Is ICN linear or bent?

Let ρ be the departure of the I–C–N angle of ICN from 180°, in radians, and model the bend as motion in a whole plane with radius ρ. In cm⁻¹,

H = −3.49∇² + V, V = 6975ρ² − 155ρ⁴ + 51ρ⁶.

V was fitted to CCSD(T)/def2-TZVPP energies along a relaxed scan to ρ = 0.8 (rms error 1 cm⁻¹), and K = 3.49 comes from the mass-weighted length of that path's inner part; the rounded numbers define H. Its levels E(n, ℓ) have n radial nodes and angular momentum ℓ. Bound γ = 1 − 4[E(0,1) − E(0,0)]/[E(1,0) − E(0,0)], which is −1 for a harmonic linear molecule and +1 for a rigidly bent one. All claims are about this model, not about experiment.

Bounds, including derived ones, are rounded outwards (lower ones down, upper ones up). Slacks come from the printed numbers.

V is lowest at 180°, with harmonic quantum 2√(3.49·6975) = 312.0. Put t = ρ². The uncertainty relation in sector ℓ is ⟨−∇²⟩⟨t⟩ ≥ (ℓ + 1)², so a line under V(t) gives a bound. V exceeds its tangent at t = b by (−155 + 102b + 51t)(t − b)², which is nonnegative only for b ≥ 1.51. For ℓ = 0, b = 1.52 gives −0.09 + 2√(3.49·6857.2912), so E(0,0) ≥ 309.3. For ℓ = 1, b = 1.52 gives −0.09 + 4√(3.49·6857.2912), so E(0,1) ≥ 618.7. For ℓ = 2, b = 1.52 gives −0.09 + 6√(3.49·6857.2912), so E(0,2) ≥ 928.1.

From above, the radial function ρ^p exp(−kt) has ⟨tʲ⟩ = (p + 1)…(p + j)/(2k)ʲ and kinetic energy 2Kk(1 + ℓ²/p), or 2Kk at ℓ = 0. For ℓ = 0, p = 0 and k = 22.3 give kinetic energy 155.65400 and ⟨V⟩ = 156.39013 − 0.15584 + 0.00345, so E(0,0) ≤ 311.8918. For ℓ = 1, p = 1 and k = 22.3 give kinetic energy 311.30800 and ⟨V⟩ = 312.78027 − 0.46753 + 0.01380, so E(0,1) ≤ 623.6346. For ℓ = 2, p = 2 and k = 22.3 give kinetic energy 466.96200 and ⟨V⟩ = 469.17040 − 0.93507 + 0.03449, so E(0,2) ≤ 935.2319.

Barta's bound, the least local energy Hψ/ψ of a nodeless radial function, can follow the shape of V. The function exp(−21.38785t)(1 + 0.251t)^(−3.8) has local energy

(311.889 + 156.76t + 16.597t² + 10.3061t³ + 15.8368t⁴ + 3.21305t⁵)/(1 + 0.251t)²,

which dips to 311.88943 at t = 0 and 311.88956 at t = 0.12. The table gives its minimum, checked by Sturm's theorem, and each bound's slack, which is its distance to the opposite bound in the last row of the final table, relative to the zero-point energy 311.9.

ℓ | Barta's function | bound | slack | slack of the tangent | slack from above
0 | exp(−21.38785t)(1 + 0.251t)^(−3.8) | 311.8894 | 0.00065% | 0.83% | 0.00013%
1 | ρ exp(−21.55098t)(1 + 0.302t)^(−2.6) | 623.6261 | 0.0026% | 1.6% | 0.00013%
2 | ρ² exp(−21.5266t)(1 + 0.298t)^(−2.7) | 935.2300 | 0.00053% | 2.3% | 8.7×10⁻⁵%

E(1,0) has a node, so Barta's bound does not reach it. Write V = −517.248 + 7112.28ρ² + (89.8 + 51ρ²)(ρ² − 2.4)², and replace the square of R = ρ² − 2.4 by RPR ≤ R², where P projects on N states of the oscillator in front (and likewise for ρR, with ρ times those states), as Bazley and Fox do. That lowers every level and leaves a finite matrix. With Ritz values from above, in N + 2 states:

N | E(0,0) | E(0,1) | E(0,2) | E(1,0) | γ | time
1 | [311.847, 311.892] | [623.555, 623.635] | [935.12, 935.24] | [434, 936] | [−9.3, −0.9] | 10 ms
2 | [311.89141, 311.89142] | [623.63421, 623.63422] | [935.23162, 935.23164] | [934.95, 935.09] | [−1.00138, −1.00092] | 10 ms
3 | [311.89141, 311.89142] | [623.63421, 623.63422] | [935.23163, 935.23164] | [935.08634, 935.08636] | [−1.00094, −1.00093] | 20 ms

So in this model ICN is close to the linear limit. E(1,0) − E(0,2), which is zero for an oscillator, lies in [−0.14530, −0.14527].

Gaps and ratios use the printed bounds unless stated. Intermediate decimals and uncertified values are each rounded from full precision. The verdict uses the row N = 3.